Rotational levels of ¹²⁰Sn¹H⁻ up to J = 20

For the ³Σ⁻ state of ¹²⁰Sn¹H⁻, with electron spin ignored, let ρ = r/(1.801 Å) > 0 be the scaled bond length and z = 1 − 1/ρ. At rotational quantum number J, in cm⁻¹,

H_J = 5.2(−d²/dρ² + J(J + 1)/ρ²) + V, V = 115700z² − 73000z³ − 96000z⁴ − 62000z⁵ + 550000z⁶.

The constant B = 5.2 belongs to the reduced mass 0.99942 u. V was fitted to CCSD(T)/def2-TZVPPD energies from 1.49 to 2.50 Å (rms error 3 cm⁻¹ about its unrounded minimum) and made to keep a single well outside that range; the rounded numbers define H_J.

Bound the lowest eigenvalue E(J) for J ≤ 20, and the rotational constant B₀ = 5.2⟨1/ρ²⟩ of the J = 0 state. All claims are about this model, not about experiment.

Bounds, including the coefficients of linear ones, the range of B₀'s percentage change and any figure marked "at least", are rounded outwards (lower ones down, upper ones up). Gaps and percentages come from the printed numbers.

By Sturm's theorem V ≥ 80300z² for all z < 1. The right side is Kratzer's potential, 80300/ρ² − 160600/ρ + 80300. Its 1/ρ² term joins the centrifugal one, leaving a Coulomb problem at any J. With g = 80300/5.2 = 15442.3077 and n = ½ + √(g + (J + ½)²),

E(J) ≥ 80300·(1 − g/n²).

At J = 0, n = 124.768088 and E ≥ 643; at J = 20, n = 126.446646 and E ≥ 2744. The curve 80000z², also under V and with its own g = 15384.6154, gives a lower bound β on the next level when n is raised by 1.

Trial functions ρ^p exp(−bρ) have rational moments. For J = 0 take p = 148.5 and b = 147, so that (297 − k)⟨zᵏ⁺¹⟩ = (3 − 2k)⟨zᵏ⟩ + k⟨zᵏ⁻¹⟩ and ⟨z⟩ = 0.0101, ⟨z²⟩ = 0.0034125, ⟨z³⟩ = 5.69×10⁻⁵, ⟨z⁴⟩ = 3.42×10⁻⁵, ⟨z⁵⟩ = 1.93×10⁻⁷ and ⟨z⁶⟩ = 5.82×10⁻⁷. The kinetic energy is 5.2·147²/296 = 379.62 and ⟨V⟩ = 394.83 − 4.15 − 3.29 − 0.01 + 0.32. The sum ε, rounded up below, is an upper bound, and with the variance σ² Temple's lower bound is ε − σ²/(β − ε).

J | Kratzer's bound | p | b | ε | σ² | β | Temple's bound
0 | 643 | 148.5 | 147 | 767.4 | 1280 | 1901 | 766.1
5 | 797 | 148.7 | 147 | 920.6 | 1260 | 2051 | 919.4
10 | 1204 | 148.2 | 146 | 1327.1 | 1290 | 2449 | 1325.8
15 | 1857 | 148.1 | 145 | 1981.3 | 1290 | 3087 | 1980.1
20 | 2744 | 147.3 | 143 | 2874.3 | 1330 | 3952 | 2873.0

At J = 20 the gap between the bounds, relative to the rotational energy 2107, is 6.2% with Kratzer's curve (200 ms) and 0.062% with Temple's (60 ms, given β). Mixing in the powers ρ^(p−2) to ρ^(p+2) gives [2873.93482, 2873.93552], or 3.3×10⁻⁵% (3 ms, given β, p and b), and with ρ^(p−4) to ρ^(p+4) the gap is 4.7×10⁻⁷% (6 ms). Those nine functions give 767.02983 ≤ E(0) ≤ 767.02984, 920.24343 ≤ E(5) ≤ 920.24344, 1326.75770 ≤ E(10) ≤ 1326.75771, 1980.98977 ≤ E(15) ≤ 1980.98978 and 2873.93539 ≤ E(20) ≤ 2873.93540.

H_J is linear in λ = J(J + 1), so E is a minimum of linear functions and concave in λ. It lies above the chord from λ = 0 to 420, and below the line given by the J = 0 trial function, whose ⟨1/ρ²⟩ is 294²/(297·296). For all 21 values of J at once,

767.02 + 5.01644λ ≤ E(J) ≤ 767.4 + 5.1127λ.

At J = 10 (λ = 110) this reads 1318.8284 ≤ E ≤ 1329.797. The chord loses 7.9 there, against 120 for Kratzer's curve.

B₀ is the slope at λ = 0, so it lies between the slopes of the chords on either side. The operator is just as well defined for the unphysical λ = ±¼. Thirteen functions give E ≥ 765.751282 at λ = −¼, E ≤ 767.029832 at 0 and E ≥ 768.308351 at ¼, so 5.11407 ≤ B₀ ≤ 5.11420. Zero-point motion thus changes the rotational constant of ¹²⁰Sn¹H⁻ by −1.653% to −1.650%. Dunham's first-order estimate, with ω = 2√(5.2·115700) and a₁ = −73000/115700 − 2, is B + 3B²(1 + a₁)/ω = 5.114716, too high by at least 0.00051.

Concavity also makes the rigid rotor E(0) + B₀λ an upper bound. Its certified excess, beside the usual centrifugal estimate (5.2²/115700)λ², is:

J | excess | estimate
5 | [0.2084, 0.2125] | 0.21034
10 | [2.819, 2.835] | 2.8279
15 | [13.416, 13.449] | 13.4616
20 | [41.003, 41.059] | 41.226

At J = 20 the estimate is too high by at least 0.16.

Gaps and ratios use the printed bounds unless stated. Intermediate decimals and uncertified values are each rounded from full precision.